Anticommutation bounds for Ising bonds with mixed axes on a centred wheel with 5 spokes

With Pauli matrices X, Y, Z on 6 sites, H is the sum of
XᵢXⱼ on i–j = 1–6, 2–6, 3–6, 4–6, 5–6
ZᵢZⱼ on i–j = 1–2, 1–5, 2–3, 3–4, 4–5
Bound its lowest eigenvalue E₀.

Bounds, including those on the stars' eigenvalues, are rounded outwards (lower ones down, upper ones up). Percentages come from the printed bounds.

The 10 terms alone give E₀ ≥ −10×1 = −10. If strings P anticommute in pairs, (Σ cP)² = Σ c². Split H into such groups, and add up their minima:
  X₁X₆ + Z₁Z₂ ≥ −√2
  X₂X₆ + Z₂Z₃ ≥ −√2
  X₃X₆ + Z₃Z₄ ≥ −√2
  X₄X₆ + Z₄Z₅ ≥ −√2
  X₅X₆ + Z₁Z₅ ≥ −√2
So E₀ ≥ −5×√2 ≥ −7.072.

Or split H into stars, each with half of each of one site's bonds. Their lowest eigenvalues are at least −1.119 for {1…5} and −2.5 for {6}, so E₀ ≥ −8.095.

From above, take a stabilizer state with X₁X₆ = X₂X₆ = X₃X₆ = X₄X₆ = X₅X₆ = −1. The other 5 terms average 0, as each anticommutes with one of these (Z₁Z₂ with X₁X₆, Z₁Z₅ with X₁X₆, Z₂Z₃ with X₂X₆, Z₃Z₄ with X₃X₆, Z₄Z₅ with X₄X₆). So E₀ ≤ −5×1 = −5.

Diagonalization certifies −6.15537 ≤ E₀ ≤ −6.15536. Relative to that upper bound, the groups are 15% off, the stars 32% and the stabilizer state 19%. A moment bound minimizes ⟨H⟩ requiring only ⟨O†O⟩ ≥ 0, for O in the span of 1 and:
  the 18 single Paulis (7 moments after symmetry): E₀ ≥ −9.046, 47% off
  the 10 terms, knowing only which anticommute (Lovász): E₀ ≥ −7.072, 15% off
  the terms, with their true products (8 moments): E₀ ≥ −7.072, 15% off
  + all strings on a site or bond (32 moments): E₀ ≥ −6.196, 0.66% off
  + products of touching terms (32 moments): E₀ ≥ −6.15537, <0.001% off
  + products of any two terms (35 moments): E₀ ≥ −6.15537, <0.001% off

Uncertified means of each type of term:
term | Lovász | last relaxation | a ground state
XX | −0.707 | −0.816 | −0.816
ZZ | −0.707 | −0.416 | −0.416